Casimir inequalities for a spin-(1, 1, ½) Heisenberg strip with three sites, one square and one pendant spin per cell

Each cell n ∈ ℤ has spins aₙ, bₙ and cₙ of lengths 1, 1 and ½ (ħ = 1), and

H = Σₙ [2 aₙ·bₙ + aₙ·cₙ + cₙ·aₙ₊₂ + aₙ·aₙ₊₁].

Bound the ground-state energy per cell, e, in exact rationals by adding angular momenta.

Bounds and percentage ranges are rounded outwards (lower ends down, upper ends up), but a fraction's decimal after ≈ is rounded to the nearest. The gap and percentages come from the printed bounds.

Averaged over n, let x = ⟨aₙ·bₙ⟩, y = ⟨aₙ·cₙ + cₙ·aₙ₊₂⟩/2 and z = ⟨aₙ·aₙ₊₁⟩, so that e = 2x + 2y + z. A block here is two groups of spins, with one coupling inside each and one between them. The pairs in a group of total length A add up to [A(A + 1) − Σs(s + 1)]/2, and groups of lengths A ≥ B have a scalar product in [−B(A + 1), AB]. A block's lowest level, averaged over its images under the lattice's symmetries, is a linear inequality on the means, and a linear program combines these.

Single bonds give x ≥ −2, y ≥ −1 and z ≥ −2, so e ≥ −4 − 2 − 2 = −8.

Blocks of three spins:
- a₁·(b₁ + c₁) ≥ −1×(3/2 + 1), so x + y ≥ −5/2 (the last optimum had −3).
- a₁·(b₁ + a₂) ≥ −1×(2 + 1), so x + z ≥ −3 (was −4).
- c₁·(a₁ + a₃) ≥ −½×(2 + 1), so y ≥ −3/4 (was −1).
Then e = (x + y) + (x + z) + y ≥ −5/2 − 3 − 3/4 = −25/4 = −6.25. An optimal point is x = −7/4, y = −3/4, z = −5/4.

Blocks of four spins:
- a₃·(c₁ + b₃ + c₃) ≥ −1×(2 + 1), so x + 2y ≥ −3 (was −13/4).
Then e = (x + 2y) + (x + z) ≥ −3 − 3 = −6. An optimal point is x = −2, y = −1/2, z = −1. Such blocks of five or six gain nothing in x, y and z alone.

All two-group blocks of up to six among nine consecutive spins (ordered a₁, b₁, c₁, a₂, …), with 18 unknowns, stay at −6.

From above, take products of blocks in which two groups at full length are coupled to their least total spin. The projection theorem gives the moments, and a bond between blocks has their product. Periods of 1, 2 and 3 cells were searched.
- Single spins, repeated every two cells: point a₁, b₂, c₂ up and b₁, c₁, a₂ down. Then x = −1, y = −1/2 and z = −1, so e ≤ −4.
- Pairs: nothing lower was found.
- Up to five spins, repeated every two cells: couple b₁ + c₁ (spin 3/2) with a₁ to total spin ½, pointing up, so that ⟨a₁·b₁⟩ = −5/3, ⟨a₁·c₁⟩ = −5/6, ⟨bᶻ₁⟩ = 5/9, ⟨cᶻ₁⟩ = 5/18 and ⟨aᶻ₁⟩ = −1/3; likewise b₂ + c₂ with a₂, pointing down. Then x = −5/3, y = (−2×5/6 − 2×5/54)/4 = −25/54 and z = −1/9, so e ≤ −118/27 ≈ −4.3704.

Numerically, locally translation-invariant density matrices on 8 spins certify e ≥ −5.318 (0.7 s for the best cluster tried), and a matrix-product state of bond dimension 32 certifies e ≤ −5.182 (2 s). The gap between the rational bounds −6 and −118/27 is 1.63, about 31% of |e| ≈ 5.182. By the numerical bounds, the rational lower bound's own error is 41 to 51% of that gap.

The matrix-product state has x = −1.615, y = −0.554 and z = −0.844 (uncertified). Its excess over −6 is the sum of each inequality's slack times its multiplier:

inequality | slack | multiplier | product
x + 2y ≥ −3 | 0.277 | 1 | 0.277
x + z ≥ −3 | 0.541 | 1 | 0.541

These products, from the rounded means, add up to 0.818.

With coupling J on the y and z bonds, e = 2x + 2Jy + Jz. Other blocks then matter too:
- a₂·(a₁ + b₂ + c₂ + a₃) ≥ −1×(7/2 + 1), so x + y + 2z ≥ −9/2.
- a₃·(c₁ + a₂ + b₃ + c₃) ≥ −1×(3 + 1), so x + 2y + z ≥ −4.
- a₃·(c₁ + a₂ + b₃ + c₃ + a₄) ≥ −1×(4 + 1), so x + 2y + 2z ≥ −5.
- a₃·(c₁ + a₂ + c₃ + a₄) ≥ −1×(3 + 1), so y + z ≥ −2.

J | optimal x, y, z | e ≥
0 to 2 | −2, −1/2, −1 | −4 − 2J
2 to 4 | −3/2, −3/4, −1 | −3 − (5/2)J
4 to 8 | −1, −3/4, −5/4 | −2 − (11/4)J